Gap of a valence-bond solid of spins 2, 3/2 and 5/2

An infinite chain repeats the sites A, B, C, D, of spins 2, 3/2, 2, 5/2. H = Σhᵢ has 4P(7/2) on AB, 3P(5/2) + 3P(7/2) on BC, 2P(7/2) + 2P(9/2) on CD and P(5/2) + P(7/2) + P(9/2) on DA, where P(J) projects two neighbours on total spin J. Bound the bulk gap Δ.

All bounds are rounded outwards (lower ones down, upper ones up). The percentage width comes from the printed bounds, as does the percentage after “at least”, which is rounded down.

The ground state Ω has n = 1, 2, 2, 3 spin-½ singlets on AB, BC, CD, DA, which caps J at 5/2, 3/2, 5/2, 3/2, and is unique by the AKLT argument. With x = Sᵢ·Sᵢ₊₁:
AB: J = 1/2, 3/2, 5/2, 7/2 has x = −9/2, −3, −1/2, 3, so h = 2(2x + 9)(x + 3)(2x + 1)/315
BC: J = 1/2, 3/2, 5/2, 7/2 has x = −9/2, −3, −1/2, 3, so h = −(2x + 9)(x + 3)(x − 4)/30
CD: J = 1/2, 3/2, 5/2, 7/2, 9/2 has x = −7, −11/2, −3, 1/2, 5, so h = −(x + 7)(2x + 11)(x + 3)(6x − 35)/5040
DA: J = 1/2, 3/2, 5/2, 7/2, 9/2 has x = −7, −11/2, −3, 1/2, 5, so h = (x + 7)(2x + 11)(6x² − 41x + 75)/5040

Upper bounds. The single mode ΣuᵢSᵢᶻΩ is orthogonal to Ω. Sᵢᶻ raises a bond's total spin J by at most 1, so the bond costs K|uᵢ − uᵢ₊₁|², with K the product of the top J's probability, the mean squared matrix element and the first penalty. Correlations are ⟨SᵢᶻSⱼᶻ⟩ = (Sᵢ+1)(Sⱼ+1)/3 times −n/(n+2) for each bond between.
bond | J: probability | squared element | K | −n/(n+2)
AB | 1/2: 1/4, 3/2: 2/5, 5/2: 7/20 | 5/2 → 7/2: 8/21 | 8/15 | −1/3
BC | 1/2: 1/2, 3/2: 1/2 | 3/2 → 5/2: 7/10 | 21/20 | −1/2
CD | 1/2: 3/10, 3/2: 21/50, 5/2: 7/25 | 5/2 → 7/2: 6/7 | 12/25 | −1/2
DA | 1/2: 8/15, 3/2: 7/15 | 3/2 → 5/2: 6/5 | 14/25 | −3/5
For uᵢ = (−1)ⁱ a cell has energy 787/75 and squared norm 576/19, so Δ ≤ 0.347. Multiplying uᵢ by 3, 0, 2, 5 on A, B, C, D changes these to 1709/25 and 57271/228, so Δ ≤ 0.273. Optimizing a plane wave that alters Ω's matrix-product tensors on 1, 2, 3 sites (23, 107, 434 parameters, 0.9 s) gives Δ ≤ 0.271, 0.235, 0.230 at a phase per cell of 0. On 2 sites, waves with Sᶻ = 0, 1, 2 give 0.235, 0.235, 0.695.

On three sites the penalized spins of the two bonds overlap by 6j symbols. The lowest sectors of h₁ + h₂ with several states in which both bonds can be penalized:
sites | total spin | bond spins | overlaps | least nonzero level
ABC | 3/2 | 7/2 × 5/2,7/2 | [[4√3/35,1/35]] | (E − 3)(25E² − 175E + 288) = 0, E = (35 − √73)/10
ABC | 5/2 | 7/2 × 5/2,7/2 | [[9√3/35,4/35]] | (E − 3)(175E² − 1225E + 1656) = 0, E = 1.831
ABC | 7/2 | 7/2 × 5/2,7/2 | [[2√6/7,2/7]] | (E − 3)(7E² − 49E + 36) = 0, E = (49 − √1393)/14
BCD | 2 | 5/2,7/2 × 7/2 | [[9√3/35], [4/35]] | (E − 3)(175E² − 875E + 828) = 0, E = 1.268
BCD | 3 | 5/2,7/2 × 7/2,9/2 | [[19√15/105,√30/21], [4√3/21,√6/42]] | 245E⁴ − 2450E³ + 8078E² − 9765E + 2916 = 0, E = 0.4360
BCD | 4 | 5/2,7/2 × 7/2,9/2 | [[5√5/21,√154/21], [4√11/21,√70/42]] | (E − 5)(7E² − 35E + 39) = 0, E = (35 − √133)/14
CDA | 3/2 | 7/2 × 5/2,7/2 | [[9√3/35,4/35]] | (E − 1)(175E² − 525E + 276) = 0, E = 0.6797
CDA | 5/2 | 7/2,9/2 × 5/2,7/2,9/2 | [[2√3/5,17/45,2√5/63], [√15/14,2√5/63,1/126]] | (E − 1)(1225E⁴ − 7350E³ + 14187E² − 9486E + 1440) = 0, E = 0.2118
CDA | 7/2 | 7/2,9/2 × 5/2,7/2,9/2 | [[√6/6,2/3,√110/42], [√165/21,√110/42,1/21]] | (E − 1)(E − 3)(49E² − 147E + 87) = 0, E = (21 − √93)/14
DAB | 1 | 5/2 × 7/2 | [[1/√35]] | 35E² − 175E + 136 = 0, E = 0.9624
DAB | 2 | 5/2,7/2 × 7/2 | [[9√3/35], [4/35]] | (E − 1)(175E² − 875E + 552) = 0, E = 0.7405
DAB | 3 | 5/2,7/2,9/2 × 7/2 | [[9√30/70], [4√3/21], [√6/42]] | (E − 1)²(245E² − 1225E + 384) = 0, E = 0.3361
Over all sectors, listed or not, the nonzero levels are at least 0.834 on ABC; 0.4359 on BCD; 0.2117 on CDA; 0.336 on DAB. As H² ≥ Σ(hᵢ + hᵢ₊₁)² − Σhᵢ², and h² is at most its largest weight times h, H² ≥ γH holds with γ, set by AB, equal to 0.336 + 0.834 − 4, which is not positive.

Lower bounds. Let εₘ be the least nonzero level of m consecutive terms with open ends. Terms more than 1 apart commute, so their products are ≥ 0, and ‖h‖ ≤ 4. Squaring the block and adding its translates, as Knabe did, then gives Δ ≥ (mεₘ − 4)/(m − 1), which no length below makes positive. More flexibly, a semidefinite program makes Σᵢⱼhᵢhⱼ/(m − |i − j|) − γΣhᵢ/m + Y⊗1 − 1⊗Y ≥ 0 on the block, where Y acts on the excited states of m − 1 terms, within each total spin. Over all translates Y cancels and only distant products are missing, so H² ≥ γH and Δ ≥ γ.
m | largest matrix | εₘ ≥ | its total spin and sites | unknowns in Y | γ | seconds
2 | 5 | 0.2117 | 5/2, CDA | 8 | fails (≈ −1.2) | 0.07
3 | 16 | 0.2144 | 1, CDAB | 124 | 0.0198 | 0.5
4 | 72 | 0.2309 | 3, CDABC | 1959 | 0.186 | 5
5 | 312 | 0.2319 | 1/2, CDABCD | – | not run | 1

What mattered at m = 4. Each version of that inequality is limited by a worst block state (uncertified), whose products at distance 0, 1, … add up to about the best γ, in units of its energy. With Y = 0 it has 15, 38, 41, 6% of its energy on successive terms, whereas Y forces equal shares, on average over where the block starts.
version | % of its energy in the leading parts of h | products by distance | γ
Y = 0 | DA(5/2): 38, CD(7/2): 36, BC(5/2): 13, AB(7/2): 6, the rest: 7 | 1.844, −2.267, 0.255, 0.003 | none
no products beyond distance 1 | DA(5/2): 28, CD(7/2): 26, BC(5/2): 23, AB(7/2): 15, the rest: 8 | 2.242, −2.492 | none
full | DA(5/2): 50, CD(7/2): 27, BC(5/2): 12, AB(7/2): 8, the rest: 3 | 1.775, −1.779, 0.182, 0.009 | 0.186

So 0.186 ≤ Δ ≤ 0.230, a width of 19% of the upper bound. The bound from the best explicit u above is too high by at least 18%.